Certified bond orders and charges of a C₁₂H₁₀ hydrocarbon with one square and one pentagon in the Hubbard model

The molecule is C₁₂H₁₀, with the SMILES C=CC1=C(C=C)C2=CC(=C)C=C21. Its 12 carbons, numbered in that order, have one π orbital each, and the 13 bonds are 1–2–3–4–5–6, 7–8–9–10, 11–12, 3–12, 4–7, 7–12 and 9–11. The Hamiltonian is H = −Σ tᵢⱼhᵢⱼ + U Σ nᵢ↑nᵢ↓, where hᵢⱼ = Σσ (c†ᵢσ cⱼσ + h.c.) hops along a bond. The hopping tᵢⱼ is 1.1 on 1–2, 3–4, 5–6, 7–8, 9–10 and 11–12, and 0.9 on the other bonds, with U = 2.

Consider the lowest state of this finite lattice model with 12 π electrons and total spin S = Sᶻ = 0, or the equal mixture if there are several. We bound its expectation values of 12 local operators X, such as h₁₂, n₈, n₁₀↑n₁₀↓ and S₁·S₂. A bond's order is ⟨hᵢⱼ⟩/2.

Bounds are rounded outwards (lower ones down, upper ones up, after a tiny safety margin that can shift even round values). Ratios and percentages come from the printed numbers.

The Hückel levels are −2.472, −1.738, −1.342, −1.055, −0.824, −0.373, 0.461, 0.475, 1.310, 1.331, 1.854 and 2.374, so 12 free electrons close a shell below a gap of 0.834. Atom by atom, the frontier orbitals are (0.37, 0.12, −0.40, −0.40, 0.12, 0.37, 0.20, 0.23, −0.14, −0.43, 0.23, 0.20) at −0.373 and (0.42, −0.18, −0.43, 0.43, 0.18, −0.42, 0.13, −0.30, 0, 0, 0.30, −0.13) at 0.461. A Lanczos vector of spin 0 over 853,776 determinants shows that the lowest singlet has ⟨H⟩ ≤ −10.5809, against −9.6113 for the best determinant found, a correlation energy of 0.9696. So that singlet's ⟨X⟩ lies between the least and greatest values over all moments that obey its ceiling on ⟨H⟩, make ⟨A†B⟩ a positive semidefinite matrix, and have ⟨A†Z⟩ = 0 for Z = Σnᵢ − 12 and the total Sᶻ and S⁺. They are also invariant under spin rotations and the symmetry (1↔6, 2↔5, 3↔4, 7↔12, 8↔11). A and B run over 1, cᵢσ, nᵢ, nᵢ↑nᵢ↓, cᵢ↑cᵢ↓ and the spins Sᵢ and the families below, together with adjoints, spin-rotated images and i ↔ j.

level | added | moments | ⟨H⟩ ≥ | room under the ceiling | room/correlation energy | seconds for all X
1 | nᵢ↓cᵢ↑ on the 12 atoms | 364 | −11.0520 | 0.4711 | 49% | 4.6
2 | Sᶻᵢcⱼ↑ + S⁻ᵢcⱼ↓ on the 13 bonds | 776 | −10.7758 | 0.1949 | 20% | 21
3 | Sᶻᵢcₖ↑ + S⁻ᵢcₖ↓ on the 17 pairs i, k two bonds apart | 1691 | −10.6803 | 0.0994 | 10% | 130
4 | stationarity conditions, ⟨[H, A†B]⟩ = 0, true of any eigenstate, for A and B of the form cᵢ↑ or nᵢ↓cᵢ↑ | 1785 | −10.6791 | 0.0982 | 10% | 170

Each end of each interval on ⟨X⟩ has its own verified certificate.

X | free electrons | level 1 | level 2 | level 3 | level 4 | symmetry-averaged trial state
h₁₂ | 1.815 | [1.00, 1.95] | [1.29, 1.89] | [1.419, 1.843] | [1.491, 1.813] | 1.695
h₂₃ | 0.808 | [0.20, 1.44] | [0.37, 1.20] | [0.469, 1.058] | [0.588, 0.926] | 0.727
h₃₄ | 1.409 | [0.19, 1.81] | [0.69, 1.69] | [0.937, 1.618] | [1.038, 1.514] | 1.376
h₃,₁₂ | 0.674 | [0.09, 1.33] | [0.30, 1.09] | [0.402, 0.954] | [0.496, 0.850] | 0.641
h₇,₁₂ | 0.626 | [−0.26, 1.44] | [0.05, 1.12] | [0.197, 0.944] | [0.387, 0.771] | 0.560
h₁₂ − h₇,₁₂ | 1.189 | [−0.03, 1.98] | [0.42, 1.67] | [0.649, 1.520] | [0.830, 1.344] | 1.135
n₈ | 1.027 | [0.69, 1.33] | [0.81, 1.23] | [0.868, 1.164] | [0.960, 1.071] | 1.016
n₁₀ | 0.929 | [0.48, 1.47] | [0.65, 1.29] | [0.746, 1.199] | [0.877, 1.075] | 0.971
n₇↑n₇↓ | 0.261 | [0.02, 0.39] | [0.07, 0.31] | [0.102, 0.272] | [0.131, 0.236] | 0.185
n₁₀↑n₁₀↓ | 0.216 | [−0.01, 0.50] | [0.01, 0.35] | [0.034, 0.282] | [0.081, 0.227] | 0.138
S₁·S₂ | −0.309 | [−0.66, 0.66] | [−0.57, −0.29] | [−0.530, −0.340] | [−0.488, −0.356] | −0.452
S₇·S₁₂ | −0.037 | [−0.66, 0.66] | [−0.29, 0.11] | [−0.190, 0.063] | [−0.182, 0.056] | −0.038

Level 2 proves that bond 1–2 has a higher order than 7–12. Level 3 proves that the interaction lowers ⟨S₁·S₂⟩. No level proves that the interaction lowers ⟨n₁₀↑n₁₀↓⟩, that atom 8 has a negative π charge or that atom 10 has a positive π charge, as in the trial state. Subtracting level 4's intervals of h₁₂ and h₇,₁₂ would give [0.720, 1.426], 1.37 times as wide as bounding the difference itself. Stationarity narrows the intervals by 6% for S₇·S₁₂ up to 63% for n₈.

A worse trial state raises the ceiling. At level 3 the interval for h₇,₁₂ then grows like this:

ceiling raised by | room | interval | width/√room
0 | 0.0994 | [0.197, 0.944] | 2.4
0.1 | 0.1994 | [0.038, 1.093] | 2.4
0.3 | 0.3994 | [−0.187, 1.295] | 2.3
1 | 1.0994 | [−0.696, 1.692] | 2.3

From the first row to the third, the width goes as the room to the power 0.49, near the ½ expected if the least energy at fixed ⟨X⟩ is quadratic in ⟨X⟩.